Where are the electrons of Md³⁺?

The mendelevium ion Md³⁺ has 98 electrons and a fixed nucleus, with H = Σᵢ(−½∇ᵢ² − 101/rᵢ) + W (continuum, nonrelativistic, atomic units), where W sums 1/rᵢⱼ over 4753 pairs. Let n count the electrons within R of the nucleus. Bound ⟨n⟩ in an exact ground state, of energy E, for R = 0.02, 0.067, 0.17, 0.46 and 2.3 bohr.

Bounds are rounded outwards (lower ones down, upper ones up). The gap and percentages come from the printed numbers.

The Hartree–Fock determinant [Rn] 5f¹² ³H gives E ≤ −32029. So for any number t, a lower bound L on H + tn gives, in the ground state, t⟨n⟩ ≥ L − E ≥ L + 32029. Smearing the 98 electrons to Gaussians of width s lowers their repulsion, and their difference from a screening charge (charges q shaped like exp(−r²/a²)) has a positive Coulomb energy. Dropping that square gives Onsager's inequality W ≥ Σᵢu(rᵢ) − D, with u(r) = maxₛ[Σq erf(r/√(a² + s²))/r − 1/(√(2π)s)] and D = ΣΣqq′/√(π(a² + a′²)). That leaves independent electrons, whose lowest levels we add up. At t = 0, (q, a) = (3.8, 0.021), (15, 0.076), (38, 0.23), (39.6, 0.74) gives D ≤ 12303.46 (the unrounded sum of self-energies near 274, 1181, 2505, 845 and cross terms near 816, 705, 229, 2655, 901, 2191). At a few radii, with one term for each Gaussian and the smeared electron's self-energy last, adding the terms as rounded:

r | best s | u(r) | screened charge 101 − ru
0.01 | 0.011 | 171 + 219 + 186 + 60 − 36 = 600 | 95.0
0.03 | 0.016 | 113 + 208 + 185 + 60 − 25 = 541 | 84.8
0.1 | 0.034 | 38.0 + 136.6 + 173.7 + 60.0 − 11.7 = 396.6 | 61.3
0.3 | 0.081 | 12.7 + 50.0 + 116.3 + 56.9 − 4.9 = 231.0 | 31.7
1 | 0.28 | 3.80 + 15.00 + 38.00 + 36.67 − 1.42 = 92.05 | 9.0
3 | 1.2 | 1.27 + 5.00 + 12.66 + 13.17 − 0.33 = 31.77 | 5.7

Lower bounds on the filled levels of −½∇² − 101/r + u are 1s² −4515.37, 2s² −804.53, 2p⁶ −782.78, 3s² −212.01, 3p⁶ −200.71, 3d¹⁰ −179.11, 4s² −57.78, 4p⁶ −52.29, 4d¹⁰ −41.88, 4f¹⁴ −27.32, 5s² −14.17, 5p⁶ −11.86, 5d¹⁰ −7.71, 6s² −3.33, 6p⁶ −2.69, 5f¹² −2.66, so E ≥ −20217.76 − 12303.46 ≥ −32522. That gap, 493 or 1.5% of the upper bound's size, gets divided by t, so t can't be small, while a large t distorts the atom.

The term tn is a barrier of radius R for t > 0, which bounds the count from below, and a well for t < 0, which bounds it from above. The screening is refitted each time. The table has the best t tried from a round series, and, if that gives information, a smaller and a larger one.

R | t | L | count
0.02 | 1000 | −30578 | ≥ 1.4
0.02 | 2000 | −28825 | ≥ 1.6
0.02 | 5000 | −24980 | ≥ 1.4
0.02 | −1000 | −34676 | ≤ 2.7
0.02 | −2000 | −37081 | ≤ 2.6
0.02 | −5000 | −46589 | ≤ 3.0
0.067 | 200 | −30585 | ≥ 7.2
0.067 | 500 | −28029 | ≥ 8.0
0.067 | 1000 | −24944 | ≥ 7.0
0.067 | −200 | −34658 | ≤ 13.2
0.067 | −500 | −38315 | ≤ 12.6
0.067 | −1000 | −45754 | ≤ 13.8
0.17 | 70 | −30632 | ≥ 19.9
0.17 | 150 | −28677 | ≥ 22.3
0.17 | 300 | −25850 | ≥ 20.5
0.17 | −70 | −34593 | ≤ 36.7
0.17 | −150 | −37244 | ≤ 34.8
0.17 | −300 | −43024 | ≤ 36.7
0.46 | 30 | −30763 | ≥ 42.2
0.46 | 70 | −28752 | ≥ 46.8
0.46 | 150 | −26043 | ≥ 39.9
0.46 | −20 | −33759 | ≤ 86.5
0.46 | −50 | −35768 | ≤ 74.8
0.46 | −100 | −39892 | ≤ 78.7
2.3 | 15 | −31239 | ≥ 52.6
2.3 | 30 | −30129 | ≥ 63.3
2.3 | 70 | −27673 | ≥ 62.2
2.3 | −700 | −101119 | ≤ 98.7 (no information)

For the barrier of height 70 and radius 0.46, (q, a) = (5.3, 0.026), (22.4, 0.1), (38.7, 0.48), (30.2, 1.1) gives D ≤ 9735.35 and, per electron, the lower bounds 1s² −4504.07, 2s² −788.14, 2p⁶ −766.58, 3s² −189.98, 3p⁶ −179.21, 3d¹⁰ −158.97, 4s² −31.72, 4p⁶ −27.45, 4d¹⁰ −19.77, 5s² −14.35, 5p⁶ −11.58, 4f¹⁴ −10.31, 5d¹⁰ −6.54, 6s² −4.45, 6p⁶ −3.54, 6d¹⁰ −2.01, 5g² −1.84, so H + tn ≥ −19016.50 − 9735.35 ≥ −28752. Hence ⟨n⟩ ≥ (−28752 + 32029)/70 ≥ 46.8. Keeping the screening of t = 0 would give only 37.7.

For the well of depth 50 and radius 0.46, (q, a) = (3.3, 0.019), (15.5, 0.073), (53.5, 0.26), (23.8, 0.62) gives D ≤ 14238.85 and, per electron, the lower bounds 1s² −4533.13, 2s² −823.66, 2p⁶ −801.94, 3s² −233.41, 3p⁶ −221.95, 3d¹⁰ −199.76, 4s² −81.99, 4p⁶ −76.37, 4d¹⁰ −65.67, 4f¹⁴ −50.73, 5s² −13.45, 5p⁶ −11.07, 5d¹⁰ −6.94, 6s² −3.34, 6p⁶ −2.73, 5g¹² −2.70, so H + tn ≥ −21528.64 − 14238.85 ≥ −35768. Hence ⟨n⟩ ≤ (−35768 + 32029)/(−50) ≤ 74.8. Keeping the screening of t = 0 would give only 81.0.

Taking the best rows, and that the count lies between 0 and 98:

R | subshells with ⟨r⟩ < R | determinant's count | certified count | enclosed charge 101 − ⟨n⟩
0.02 | 1s | 2.0 | 1.6 to 2.6 | 98.4 to 99.4
0.067 | 1s 2s 2p | 10.1 | 8.0 to 12.6 | 88.4 to 93.0
0.17 | 1s 2s 2p 3s 3p 3d | 27.8 | 22.3 to 34.8 | 66.2 to 78.7
0.46 | 1s 2s 2p 3s 3p 3d 4s 4p 4d 4f | 59.9 | 46.8 to 74.8 | 26.2 to 54.2
2.3 | 1s 2s 2p 3s 3p 3d 4s 4p 4d 4f 5s 5p 5d 5f 6s 6p | 97.1 | 63.3 to 98.0 | 3.0 to 37.7

The intervals span 50%, 46%, 45%, 47% and 36% of the determinant's counts. On average at most 34.7 electrons lie beyond 2.3 bohr.